Intermediate Hamiltonians for a hollow Gaussian well in two dimensions

In the continuum in two dimensions, H = −∇² + V(r) (ħ = 1, mass ½), with V(r) = −20r²e^(−r²). Bound the lowest level E with |m| = 1 and with |m| = 2, by splitting off a solvable Coulomb Hamiltonian H₀ and projecting the rest on N functions. Errors, in brackets, are relative to the binding energy.

Bounds are rounded outwards (lower ones down, upper ones up), and the Sturmians' κ and Z in the safe direction. Errors come from the printed numbers.

Write H = H₀ + W with W > 0. By Cauchy–Schwarz, W ≥ Σ|i⟩(B⁻¹)ᵢⱼ⟨j| for any N functions, where Bᵢⱼ = ⟨i|1/W|j⟩. Bazley takes H₀'s lowest eigenstates, so the levels are bounded below by those of an N×N matrix, but capped at the first level of H₀ that is left out. Ritz's upper bound uses ⟨i|W|j⟩ in place of B⁻¹. Integrals and eigenvalues are enclosed in interval arithmetic, and errors are measured from the middle of a validated node count's interval. The tables give that matrix's lowest eigenvalue, the cap, and the resulting bounds.

For |m| = 1, −3.11462 < E < −3.11461. The base potential −8.7/r leaves W = 8.7/r − 20r²e^(−r²). H₀'s levels begin −8.41, −3.0276 and −7569/4900, and its first two reduced radial functions are r^(3/2) e^(−29r/10) and (1 − 29r/25)r^(3/2) e^(−87r/50). In the first, ⟨1/W⟩ ≈ 0.3717477, whose inverse 2.689996 replaces ⟨W⟩ ≈ 12.0691. For N = 2, with normalized functions, B ≈ [[0.371748, −0.231609], [−0.231609, 0.515558]] and B⁻¹ ≈ [[3.73552, 1.67814], [1.67814, 2.69353]].
N | matrix's lowest | cap | lower | Ritz
1 | −5.720004 | −3.0276 | −5.73 (84%) | 3.66 (218%)
2 | −5.248 | −7569/4900 | −5.25 (69%) | −2.04 (35%)
3 | −5.067 | −841/900 | −5.07 (63%) | −2.30 (26%)
4 | −4.982 | −0.625537 | −4.99 (60%) | −2.39 (23%)
6 | −4.906 | −0.3364 | −4.91 (58%) | −2.47 (21%)

The deeper base −25/r, tuned for N = 6, has the levels −625/9, −25 and −625/49. In its lowest state, ⟨1/W⟩ ≈ 0.00989488, whose inverse 101.062 replaces ⟨W⟩ ≈ 137.642. For N = 2, with normalized functions, B ≈ [[0.00989488, −0.00423082], [−0.00423082, 0.0368552]] and B⁻¹ ≈ [[106.279, 12.2004], [12.2004, 28.5338]].
N | matrix's lowest | cap | lower | Ritz
1 | 31.62 | −25 | −25.0 (703%) | 68.2 (2290%)
2 | −0.458 | −625/49 | −12.76 (310%) | 2.43 (178%)
3 | −3.11829 | −625/81 | −7.72 (148%) | −3.103 (0.37%)
4 | −3.11864 | −625/121 | −5.17 (66%) | −3.104 (0.34%)
6 | −3.11933 | −25/9 | −3.1194 (0.15%) | −3.1078 (0.22%)
The cap sets the lower bound on E at N = 1, 2, 3 and 4.

Bound Coulomb states are not complete, but the Sturmians Sₙ, which are r^(3/2) e^(−κr) times Laguerre polynomials orthonormal in the weight 1/r, are. With a base −Z/r, they make H₀ + κ² diagonal, with entries 2κ(n + 1.5) − Z for n = 0, 1, …. Projecting W on Sₙ/r then proves E ≥ −κ² if that diagonal plus B⁻¹ is positive, and no omitted entry is negative. Any Z ≥ 8.2 keeps W positive, and Z is taken about as large as the omitted entries allow. The Ritz column uses its own κ, at which −κ² is its result. For N = 1, κ = 1.93 and Z = 9.6 give the entries −3.81 and 0.05, and B⁻¹ ≈ 3.85233 lifts the first to 0.042. For N = 2, κ = 1.81 and Z = 12.6 give the entries −7.17, −3.55 and 0.07. Then B ≈ [[0.13468634, −0.027845749], [−0.027845749, 0.11707935]], and the sum [[0.638620, 1.85718], [1.85718, 5.43292]] has determinant 0.020.
N | κ | Z | lower | Sturmian Ritz | time
1 | 1.93 | 9.6 | −3.73 (20%) | −2.31 (26%) | 0.2 s
2 | 1.81 | 12.6 | −3.28 (5.3%) | −2.46 (21%) | 0.5 s
3 | 1.786 | 16 | −3.190 (2.4%) | −2.98 (4.3%) | 0.7 s
4 | 1.7746 | 19 | −3.150 (1.1%) | −2.99 (4.0%) | 1.1 s
6 | 1.7667 | 26 | −3.1213 (0.21%) | −3.091 (0.76%) | 1.7 s
From below, these Sturmians don't beat the best result with six bound states.

For |m| = 2, −0.9004 < E < −0.9003. With the base −8.7/r, H₀'s levels begin −3.0276, −7569/4900 and −841/900, and its first two reduced radial functions are r^(5/2) e^(−87r/50) and (1 − 87r/175)r^(5/2) e^(−87r/70). In the first, ⟨1/W⟩ ≈ 0.767869, whose inverse 1.30231 replaces ⟨W⟩ ≈ 2.41483. For N = 2, with normalized functions, B ≈ [[0.7678690, 0.1815475], [0.1815475, 0.5559730]] and B⁻¹ ≈ [[1.41126, −0.460833], [−0.460833, 1.94913]].
N | matrix's lowest | cap | lower | Ritz
1 | −1.7253 | −7569/4900 | −1.726 (92%) | −0.612 (32%)
2 | −1.7165 | −841/900 | −1.717 (91%) | −0.617 (31%)
3 | −1.7052 | −0.625537 | −1.706 (89%) | −0.619 (31%)
4 | −1.6986 | −0.447870 | −1.699 (89%) | −0.619 (31%)
6 | −1.6918 | −0.261903 | −1.692 (88%) | −0.619 (31%)

The deeper base −16/r, tuned for N = 6, has the levels −10.24, −256/49 and −256/81. In its lowest state, ⟨1/W⟩ ≈ 0.0972398, whose inverse 10.2839 replaces ⟨W⟩ ≈ 14.7708. For N = 2, with normalized functions, B ≈ [[0.09723983, −0.02931441], [−0.02931441, 0.1515117]] and B⁻¹ ≈ [[10.9208, 2.11296], [2.11296, 7.00896]].
N | matrix's lowest | cap | lower | Ritz
1 | 0.0439 | −256/49 | −5.23 (481%) | 4.54 (604%)
2 | −0.9512 | −256/81 | −3.17 (252%) | −0.607 (33%)
3 | −0.9669 | −256/121 | −2.12 (135%) | −0.668 (26%)
4 | −0.9724 | −256/169 | −1.515 (68%) | −0.716 (20%)
6 | −0.9739 | −256/289 | −0.974 (8.2%) | −0.752 (16%)
The cap sets the lower bound on E at N = 1, 2, 3 and 4.

With Sturmians, the entries are 2κ(n + 2.5) − Z. For N = 1, κ = 1.27 and Z = 8.88 give the entries −2.53 and 0.01, and B⁻¹ ≈ 2.530099 lifts the first to 0.000099. For N = 2, κ = 1.139 and Z = 10.1 give the entries −4.405, −2.127 and 0.151. Then B ≈ [[0.2008431, 0.08653781], [0.08653781, 0.1834372]], and the sum [[1.84429, −2.94815], [−2.94815, 4.71527]] has determinant 0.0047.
N | κ | Z | lower | Sturmian Ritz | time
1 | 1.27 | 8.88 | −1.613 (79%) | none found | 0.1 s
2 | 1.139 | 10.1 | −1.298 (44%) | none found | 0.3 s
3 | 1.067 | 11.6 | −1.139 (27%) | none found | 0.6 s
4 | 1.022 | 13.2 | −1.045 (16%) | −0.651 (28%) | 1.0 s
6 | 0.975 | 16.5 | −0.951 (5.6%) | −0.697 (23%) | 1.6 s
From below, six Sturmians beat the best result with six bound states.